Handy–Bessis bounds for the well 0.25 exp(x) + 2 exp(−x) + exp(−2x)

A particle on the whole line has H = p² + V, with V = 0.25 exp(x) + 2 exp(−x) + exp(−2x) and ħ = 2m = 1. Bound the lowest level, E₀.

Bounds, including derived ones, are rounded outwards (lower ones down, upper ones up). Widths and widening factors come from the printed numbers.

In z = eˣ the potential is 0.25z + 2z⁻¹ + z⁻², and a prime is d/dx = z d/dz. The lowest state has no node, so μₜ = ∫zᵗψ dx are the moments of a positive measure. For a test function h, (H − E)h = R with
  R = −h″ + (0.25z + 2z⁻¹ + z⁻² − E)h.
At E = E₀, ∫Rψ dx = 0. Taking h = zᵗ for any integer t gives
  0.25μₜ₊₁ − [t² + E]μₜ + 2μₜ₋₁ + μₜ₋₂ = 0
With μ₀ = 1, in terms of E, μ₁ and μ₋₁,
  μ₋₂ = E − 0.25μ₁ − 2μ₋₁
  μ₋₃ = −0.25 − 2E + 0.5μ₁ + 5μ₋₁ + Eμ₋₁
  μ₂ = −8 + 4μ₁ + 4Eμ₁ − 4μ₋₁
  μ₋₄ = 0.5 + 8E + E² − 2μ₁ − 0.25Eμ₁ − 18.25μ₋₁ − 4Eμ₋₁

Their Hankel matrix must be positive, also when weighted by z. Where that fails, some h has R > 0, which the integral above forbids at E₀. At E = 1.9,
  h = z³ + 10000z² − 400000z + 7800000 − 6000000z⁻¹ + 2000000z⁻²
  h″ = 9z³ + 40000z² − 400000z − 6000000z⁻¹ + 8000000z⁻²
  R = 0.25z⁴ + 2489.1z³ − 158998z² + 3130001z − 17110000 + 33100000z⁻¹ − 16000000z⁻² − 2000000z⁻³ + 2000000z⁻⁴
R is positive for z > 0, with minimum 98000 at z ≈ 3.24. As h > 0 too, the local energy E + R/h exceeds E, and E₀ > 1.9 (Barta).
The table has the best bounds found as more moments are used, each with an exactly checked h. Diagonalization guides the search for E. The interval's width is relative to the first excitation energy, E₁ − E₀ ≈ 2.23.

moments | matrix size | E₀ | width | seconds
z⁻² to z² | 3 | ≥ 1.5 | — | 0.03
z⁻³ to z³ | 4 | ≥ 1.6 | — | 0.04
z⁻⁴ to z⁴ | 5 | ≥ 1.9 | — | 0.05
z⁻⁵ to z⁵ | 6 | [2.0, 5.8] | 1.7 | 0.09
z⁻⁶ to z⁶ | 7 | [2.19, 3.8] | 0.72 | 0.08
z⁻⁷ to z⁷ | 8 | [2.26, 3.6] | 0.60 | 0.1
z⁻⁸ to z⁸ | 9 | [2.31, 3.1] | 0.35 | 0.1
z⁻¹⁰ to z¹⁰ | 11 | [2.38, 2.88] | 0.22 | 0.1
z⁻¹² to z¹² | 13 | [2.42, 2.77] | 0.16 | 0.2
z⁻¹⁴ to z¹⁴ | 15 | [2.45, 2.71] | 0.12 | 0.2
z⁻¹⁶ to z¹⁶ | 17 | [2.47, 2.67] | 0.090 | 0.3

With moments from z⁻¹⁶ to z¹⁶: leaving out the matrix weighted by z widens the interval to [1.7, 7.3], by a factor of 28.

Let E* be the lowest level for V = 0.25 exp(x) + exp(−x) + exp(−2x). With test functions h,
  R = −h″ + (0.25z + z⁻¹ + z⁻² − E)h
  0.25μₜ₊₁ − [t² + E]μₜ + μₜ₋₁ + μₜ₋₂ = 0
  μ₋₂ = E − 0.25μ₁ − μ₋₁
  μ₋₃ = −0.25 − E + 0.25μ₁ + 2μ₋₁ + Eμ₋₁
  μ₂ = −4 + 4μ₁ + 4Eμ₁ − 4μ₋₁
At E = 1.54,
  h = z³ + 10000z² − 400000z + 7700000 − 4500000z⁻¹ + 1000000z⁻²
  h″ = 9z³ + 40000z² − 400000z − 4500000z⁻¹ + 4000000z⁻²
  R = 0.25z⁴ + 2489.46z³ − 155399z² + 2951001z − 13373000 + 18980000z⁻¹ − 2340000z⁻² − 3500000z⁻³ + 1000000z⁻⁴
R is positive for z > 0, with minimum 60000 at z ≈ 2.73. Also h > 0, so E* > 1.54.
Moments from z⁻¹⁶ to z¹⁶ put E* in [2.08, 2.28], and E* − E₀ in [−0.59, −0.19].